An off-centre donor in a parabolic wire and a parallel magnetic field

The confinement has ω_x = 0.5 and ω_y = 0.5, and B = 0.5 lies along z. In effective atomic units and without spin, H = ½(p + A)² + 0.125(x − 1)² + 0.125y² − 1/r, with A = (−0.25y, 0.25x, 0). Enclose E, the lowest level with odd parity under z → −z, in the 3D continuum.

Bounds, including intermediate ones, are rounded outwards (lower ones down, upper ones up). Gaps and percentages come from the printed numbers.

Expanded, H = H₀ − 1/r with H₀ = ½p² + (5/32)ρ² − 0.25x + 0.25L_z + 0.125, where ρ² = x² + y². Its normal modes have Ω⁴ − 0.75Ω² + 0.0625 = 0, or Ω = 0.3090 and 0.8090, and motion along z is free. So its spectrum in the sector starts at E₀ ≈ 0.5590.

By the diamagnetic inequality in the half-space z > 0, 0.265(p + A)² − 1/r ≥ −0.125/0.53. The rest of H is at least 0.3623, so E ≥ 0.1264. Giving 0.23p² to the attraction puts its level n = 2 at −0.125/0.46. Then H₀ − 0.23p² has Ω⁴ − 0.4625Ω² + 0.01129 = 0, or Ω = 0.1608 and 0.6608; and a classical minimum of −23/680, so it's at least 0.3769. Together, E ≥ 0.1051. From above, the trial function r e^(−λr) with nℓ, m = 2p, 0 has ⟨H⟩ = 0.5λ² − 0.5λ + 0.125 + 0.46875/λ², and λ = 1.1 gives E ≤ 0.5674.

To prove E ≥ ε, show that H − ε has no negative eigenvalue. For a share t of the kinetic energy, write H − ε = [t(p² + λ²)/2 − 1/r] + W. The bracket is diagonal in the Sturmians, which are Coulomb functions with the common exponent λ and ⟨1/r⟩ = 1. Its entries are tλn − 1, with n = radial nodes + ℓ + 1, so only the first few are negative. If W ≥ 0, then W ≥ WP(PWP)⁻¹PW for any projector P (Aronszajn), and with P on a few Sturmians that leaves a finite matrix. For one function φ, with w = ⟨s, Wφ⟩ on each Sturmian s, the determinant changes sign, so that one negative eigenvalue is lifted, if ⟨φ, Wφ⟩ + Σw²/(tλn − 1) < 0. Sturmians left out of a table have w = 0.

Take t = 0.3, λ = 1.3 and ε = 0.19. Then H₀ − 0.15p² has Ω⁴ − 0.5625Ω² + 25/1024 = 0, or Ω = 0.2177 and 0.7177; and a classical minimum of −0.015, so it's at least 0.45270. That is at least ε + tλ²/2 = 0.4435, so W ≥ 0. For the single Sturmian φ with nℓ, m = 2p, 0, which L_z annihilates,
  Wφ = [1.82/r − 0.91 + (5/32)ρ² − 0.25x]φ.
The table has each operator's element between s and φ at λ = 1. By scaling, w is their sum with the weights −0.91/1.3 = −0.7, 0.15625/1.3³ ≈ 0.071120 and −0.25/1.3² ≈ −0.14793, plus 1.82 for s = φ.
s (nℓ, m) | overlap | ρ² | x | w | tλn − 1 | w²/(tλn − 1)
2p, 0 | 2 | 6 | 0 | 0.8467 | −0.22 | −3.259
3p, 0 | −1 | −9 | 0 | 0.05992 | 0.17 | 0.02112
3d, 1 | 0 | 0 | −3√2/2 | 0.3138 | 0.17 | 0.5792
3d, −1 | 0 | 0 | 3√2/2 | −0.3138 | 0.17 | 0.5792
4p, 0 | 0 | 9√10/5 | 0 | 0.4048 | 0.56 | 0.2926
4d, 1 | 0 | 0 | √3/2 | −0.1281 | 0.56 | 0.02930
4d, −1 | 0 | 0 | −√3/2 | 0.1281 | 0.56 | 0.02930
4f, 0 | 0 | −12√10/5 | 0 | −0.5398 | 0.56 | 0.5203
5p, 0 | 0 | −3√5/5 | 0 | −0.09542 | 0.95 | 0.009584
5f, 0 | 0 | 6√5/5 | 0 | 0.1908 | 0.95 | 0.03832
The last column and ⟨φ, Wφ⟩ = 0.8467 add up to −0.31 < 0. That lifts the bracket's only negative entry, so E ≥ 0.19.

Now P takes all Sturmians with n ≤ N. The upper bound is Rayleigh–Ritz's in the same shells, with its own λ, and both are checked in interval arithmetic.
N | functions | λ | t | lower | upper | gap/binding | seconds, given λ
2 | 1 | 1.3 | 0.3 | 0.19 | 0.57 | 1.6 | 0.01
3 | 4 | 1.1 | 0.34 | 0.229 | 0.45 | 0.91 | 0.02
4 | 10 | 1.5 | 0.204 | 0.260 | 0.387 | 0.53 | 0.02
6 | 35 | 1.5 | 0.18 | 0.291 | 0.337 | 0.19 | 0.02
8 | 84 | 1.5 | 0.17 | 0.307 | 0.3235 | 0.068 | 0.04
11 | 220 | 2 | 0.104 | 0.3150 | 0.3185 | 0.014 | 0.4
15 | 560 | 2 | 0.104 | 0.31705 | 0.31747 | 0.0017 | 3
With E₀ ≈ 0.559017, the binding energy obeys 0.24154 ≤ E₀ − E ≤ 0.24197, and relative gaps use its lower end. The earlier lower bounds fall short of the best upper one by 79% (diamagnetic inequality), 88% (shared kinetic energy) and 53% (one-function projection).

Keeping only the lowest angular momenta, at N = 11 and the same λ, with t searched afresh:
max ℓ | its weight in ψ at N = 15 (uncertified) | lower | upper
1 | 0.6730 | 0.15 | 0.53
2 | 0.1357 | 0.227 | 0.43
3 | 0.1130 | 0.263 | 0.370
4 | 0.0395 | 0.285 | 0.344
5 | 0.0205 | 0.295 | 0.334

The best Ritz function's moments (uncertified), with the first trial's in brackets, are ⟨1/r⟩ ≈ 0.383 (0.550), ⟨x²⟩ ≈ 1.53 (1.24), ⟨y²⟩ ≈ 0.824 (1.24), ⟨z²⟩ ≈ 9.55 (3.72), ⟨x⟩ ≈ 0.823 (0) and ⟨L_z⟩ ≈ −0.170 (0).

Other levels, bounded the same way:
sector | level | lower | upper | level − E ≥ | ≤
even in z | 1 | −0.21033 | −0.21026 | −0.52780 | −0.52731

Varying a factor on the confining frequencies:
factor | E₀ | binding at least | at most
0.3 | 0.2915 | 0.22537 | 0.22543
0.7 | 0.4301 | 0.23451 | 0.23491
1 | 0.5590 | 0.24154 | 0.24197
1.4 | 0.7433 | 0.2477 | 0.2515